21 spin-polarized electrons on Haldane's sphere at 2l = 44 with softened Coulomb repulsion

N = 21 spin-polarized electrons share the 45 orbitals of one Landau level on a sphere, a finite shell with l = 22. That is the value 2l = (7/3) N − 5 of Jain's ν = 3/7 state. With n_m the number of pairs of angular momentum 2l − m (m odd), and Haldane's pseudopotentials V_m as coefficients,
H = 0.2545 n₁ + 0.2125 n₃ + 0.1864 n₅ + 0.1686 n₇ + 0.1555 n₉ + 0.1456 n₁₁ + 0.1378 n₁₃ + 0.1314 n₁₅ + 0.1263 n₁₇ + 0.1219 n₁₉ + 0.1183 n₂₁ + 0.1153 n₂₃ + 0.1127 n₂₅ + 0.1105 n₂₇ + 0.1086 n₂₉ + 0.107 n₃₁ + 0.1058 n₃₃ + 0.1047 n₃₅ + 0.1039 n₃₇ + 0.1033 n₃₉ + 0.1028 n₄₁ + 0.1026 n₄₃.
These are the rounded values for 1/√(r² + 9) (in units of e²/εℓ) in the n = 0 Landau level, with r the chord in magnetic lengths ℓ and radius √22. There is no neutralizing background. Bound the ground-state energy E.

Bounds are rounded outwards (lower ones down, upper ones up), and the certificate's constant down. Gaps come from the printed numbers, and the shares of the excess are rounded to sum to 100%.

The 22 numbers n_m ≥ 0 sum to 210. Spread evenly over the pair states they give 31.972, the mean energy of all 3.8×10¹² states. The occupations 110000001111111100000000000111111111000000011 of the L_z orbitals give E ≤ 31.359. An unrestricted determinant (2 s) gives E ≤ 31.308. Gaps to the best upper bound are given as shares of the 0.664 gained below that mean.

Minimizing ⟨H⟩ over mean n_m, under conditions that every state obeys, bounds E from below. The rank-k density multipole has the square G_k = 21 + 2 Σ R_k(m) n_m ≥ 0, where the 6j symbol in R_k(m) = 45(−1)^m{22 22 44−m; 22 22 k} makes it a polynomial in x = (44 − m)(45 − m)/1012 − 1: R₁ = x, R₂ = (3036 x² + 3 x − 1012)/2021.
With G₁ alone, the minimum 28.600 has n₁₃ ≈ 157.33 and n₁₅ ≈ 52.67, where R₁ ≈ −0.020, −0.140 and G₁ = 0. Dually, with rounded multipliers, every V_m ≥ 0.1388 + 0.0531 R₁, and Σ R_k n_m ≥ −10.5, so E ≥ 210·0.1388 − 10.5·0.0531 ≥ 28.590.
With G₁ and G₂ alone, the minimum 30.148 has n₇ ≈ 18.76, n₉ ≈ 139.22 and n₄₃ ≈ 52.02, where R₂ ≈ −0.272, −0.410, 0.994 and G₁ = G₂ = 0. Dually, again with rounded multipliers, every V_m ≥ 0.1481 + 0.0687 R₁ + 0.0231 R₂, so E ≥ 210·0.1481 − 10.5·0.0918 ≥ 30.137.
With G₁, …, G₃ alone, the minimum 30.867 has n₅ ≈ 62.45, n₇ ≈ 45.50, n₂₃ ≈ 21.02 and n₂₅ ≈ 81.04, where R₃ ≈ −0.416, −0.439, 0.416, 0.330 and G₁ = G₂ = G₃ = 0.
With G₁, …, G₄ alone, the minimum 31.044 has n₃ ≈ 16.30, n₅ ≈ 67.63, n₁₅ ≈ 4.18, n₁₉ ≈ 99.43 and n₄₃ ≈ 22.45, where R₄ ≈ −0.413, −0.357, 0.307, −0.029, 0.980 and G₁ = G₂ = G₃ = G₄ = 0.
Each row gives the bound, and the multipole that its minimum violates most, both from unrounded n_m.
conditions | E ≥ | gap | worst multipole | time
G_k, k ≤ 1 | 28.600 | 408% | G₂ = −186 | 1 ms
G_k, k ≤ 2 | 30.148 | 175% | G₃ = −191 | 1 ms
G_k, k ≤ 3 | 30.867 | 66% | G₄ = −116 | 2 ms
G_k, k ≤ 4 | 31.044 | 40% | G₅ = −104 | 3 ms
G_k, k ≤ 5 | 31.108 | 30% | G₆ = −50 | 4 ms
G_k, k ≤ 6 | 31.122 | 28% | G₁₈ = −38 | 4 ms
G_k, k ≤ 8 | 31.122 | 28% | G₁₈ = −38 | 6 ms
G_k, k ≤ 10 | 31.122 | 28% | G₁₈ = −38 | 7 ms
G_k, k ≤ 12 | 31.122 | 28% | G₁₃ = −34 | 10 ms
G_k, k ≤ 16 | 31.123 | 28% | G₂₆ = −29 | 30 ms
G_k, k ≤ 20 | 31.125 | 28% | G₃₀ = −4.3 | 70 ms
G_k, k ≤ 28 | 31.125 | 28% | G₃₀ = −4.3 | 0.2 s
G_k, k ≤ 44 | 31.125 | 28% | all ≥ 0 | 0.2 s
Onsager's choice, subtracting the potential's own multipole expansion, gives 31.104 (gap 31%).

A rounded certificate for the full linear program subtracts
0.03958 G₁ + 0.01914 G₂ + 0.00872 G₃ + 0.00361 G₄ + 0.00128 G₅ + 0.00033 G₆ + 0.00003 G₁₁ + 0.00005 G₁₃ + 0.00011 G₁₄ + 0.00018 G₁₅ + 0.00025 G₁₆ + 0.00027 G₁₇ + 0.00019 G₁₈ + 0.00003 G₁₉ + 0.00001 G₂₆ + 0.00004 G₃₀ + 0.00002 G₃₄
from H, leaving the constant −1.550640 and pair energies ≥ 0.155583. So E ≥ 210·0.155583 − 1.550640 ≥ 31.121. The best trial state's excess of 0.187 over that sits, by unrounded values, in G₂ (27%), G₃ (22%), G₁ (19%), G₄ (14%) and G₅ (7%), with the other 11% in smaller terms. The unrounded certificate, which isn't printed, proves the stronger 31.125.

For cubic O, O†O + OO† has no three-body part, so it constrains the n_m too. Its positivity for O = a†a†a† (T1: 61 blocks up to 8×8, 0.2 s) gives 31.148 (gap 24%). Adding O = a†a†a (T2: 65 blocks up to 22×22, 0.5 s) gives 31.174 (gap 20%). In all, 31.174 ≤ E ≤ 31.308, with the lower bound from the run with T2, whose own certificate isn't printed.

The mean n_m for m ≤ 19 at each optimum, and the structure factor from all the unrounded n_m (uncertified):
m | x | spread evenly | linear program | + T1, T2 | best trial
1 | 0.87 | 18.45 | 0.22 | 6.39 | 10.03
3 | 0.70 | 17.61 | 43.10 | 26.23 | 22.16
5 | 0.54 | 16.76 | 9.46 | 18.40 | 19.11
7 | 0.39 | 15.91 | 4.34 | 14.50 | 13.84
9 | 0.25 | 15.06 | 20.99 | 14.34 | 13.30
11 | 0.11 | 14.21 | 18.90 | 14.31 | 14.88
13 | −0.02 | 13.36 | 9.53 | 13.94 | 15.43
15 | −0.14 | 12.52 | 19.55 | 13.43 | 14.12
17 | −0.25 | 11.67 | 1.61 | 12.31 | 12.05
19 | −0.36 | 10.82 | 27.24 | 11.36 | 10.33
G_k/21 for k = 1, …, 12, linear program: 0, 0, 0, 0, 0, 0, 1.18, 2.58, 1.66, 3.13, 0, 0.52.
+ T1, T2: 0.00, 0.01, 0.05, 0.14, 0.35, 0.75, 1.30, 1.34, 1.27, 1.06, 0.82, 0.64.
Best trial: 0.04, 0.12, 0.23, 0.34, 0.46, 0.57, 1.11, 1.27, 0.91, 0.76, 0.72, 0.66.

Adding ⟨H⟩ ≤ 31.308 and extremizing each quantity proves that every ground state has 5.24 ≤ ⟨n₁⟩ ≤ 17.82, 5.82 ≤ ⟨n₃⟩ ≤ 31.81, 2.45 ≤ ⟨G₈⟩ ≤ 64.38 and G₁ ≤ 3.47. As L(L + 1) = 506 G₁, its angular momentum is L ≤ 41, out of a possible 252.